Lattice gas on a chain with the infinite-range repulsion 216/r³

Each site of an infinite chain holds at most one classical particle, and every pair at distance r costs V(r) = 216/r³. Bound the least energy per site, E₀, over all configurations of density θ = 4/11, 5/12, 7/16, 5/9 or 4/7.

Bounds, including those on the terms of a sum, are rounded outwards (lower ones down, upper ones up). Values marked “about” are rounded to the nearest, and percentages come from the printed numbers.

Number the particles along the chain. The distance from one to its k-th successor is an integer with mean k/θ. If a potential U is convex, Jensen's inequality says that it costs least when that distance takes only the two nearest integers. Summing over k gives Hubbard's lower bound. Here V is convex, with second differences 170, 115/8, 2.978, …, so take U = V.

At θ = 4/11, k = 1 to 4 cost at least (U(2) + 3U(3))/4 = 12.75, (U(5) + U(6))/2 = 1.364, (3U(8) + U(9))/4 ≥ 0.39048 and U(11) ≥ 0.16228 per particle. Each further 4 in k adds 11 to the distances, and all those terms add at least 0.25432. The sum, times θ, gives E₀ ≥ 5.4258. Particles at ⌊k/θ⌋ repeat 10100100100 and have just these distances, so they are a ground state, and the same series, rounded up, gives E₀ ≤ 5.4259. Allowing real distances k/θ would give about 4.5399, which is 16% below that, and keeping only k = 1 would give 4.6363, or 15% below. The bound has a kink in θ wherever k/θ is an integer r, so the chemical potential jumps by Σ r[V(r−1) − 2V(r) + V(r+1)], here over r = 11, 22, …, which is about 0.195.

At θ = 5/12, k = 1 to 5 cost at least (3U(2) + 2U(3))/5 = 19.4, (U(4) + 4U(5))/5 = 2.0574, (4U(7) + U(8))/5 ≥ 0.58816, (2U(9) + 3U(10))/5 ≥ 0.24811 and U(12) = 0.125 per particle. Each further 5 in k adds 12 to the distances, and all those terms add at least 0.25703. The sum, times θ, gives E₀ ≥ 9.4482. Particles at ⌊k/θ⌋ repeat 101010010100 and have just these distances, so they are a ground state, and the same series, rounded up, gives E₀ ≤ 9.4483. Allowing real distances k/θ would give about 7.8259, which is 17% below that, and keeping only k = 1 would give 8.0833, or 14% below. The jump in chemical potential is a sum over r = 12, 24, …, which is about 0.138.

At θ = 7/16, k = 1 to 7 cost at least (5U(2) + 2U(3))/7 ≥ 21.5714, (3U(4) + 4U(5))/7 ≥ 2.4338, (U(6) + 6U(7))/7 ≥ 0.6826, (6U(9) + U(10))/7 ≥ 0.2848, (4U(11) + 3U(12))/7 ≥ 0.1463, (2U(13) + 5U(14))/7 ≥ 0.0843 and U(16) ≥ 0.0527 per particle. Each further 7 in k adds 16 to the distances, and all those terms add at least 0.1603. The sum, times θ, gives E₀ ≥ 11.119. Particles at ⌊k/θ⌋ repeat 1010101001010100 and have just these distances, so they are a ground state, and the same series, rounded up, gives E₀ ≤ 11.120. Allowing real distances k/θ would give about 9.512, which is 14% below that, and keeping only k = 1 would give 9.437, or 15% below. The jump in chemical potential is a sum over r = 16, 32, …, which is about 0.0432.

At θ = 5/9, k = 1 to 5 cost at least (U(1) + 4U(2))/5 = 64.8, (2U(3) + 3U(4))/5 = 5.225, (3U(5) + 2U(6))/5 = 1.4368, (4U(7) + U(8))/5 ≥ 0.5881 and U(9) ≥ 0.2962 per particle. Each further 5 in k adds 9 to the distances, and all those terms add at least 0.6107. The sum, times θ, gives E₀ ≥ 40.531. Particles at ⌊k/θ⌋ repeat 110101010 and have just these distances, so they are a ground state, and the same series, rounded up, gives E₀ ≤ 40.532. Allowing real distances k/θ would give about 24.734, which is 39% below that, and keeping only k = 1 would give 36.000, or 11% below. The jump in chemical potential is a sum over r = 9, 18, …, which is about 0.440.

At θ = 4/7, k = 1 to 4 cost at least (U(1) + 3U(2))/4 = 74.25, (U(3) + U(4))/2 = 5.6875, (3U(5) + U(6))/4 = 1.546 and U(7) ≥ 0.62973 per particle. Each further 4 in k adds 7 to the distances, and all those terms add at least 0.99253. The sum, times θ, gives E₀ ≥ 47.489. Particles at ⌊k/θ⌋ repeat 1101010 and have just these distances, so they are a ground state, and the same series, rounded up, gives E₀ ≤ 47.490. Allowing real distances k/θ would give about 27.684, which is 42% below that, and keeping only k = 1 would give 42.428, or 11% below. The jump in chemical potential is a sum over r = 7, 14, …, which is about 1.23.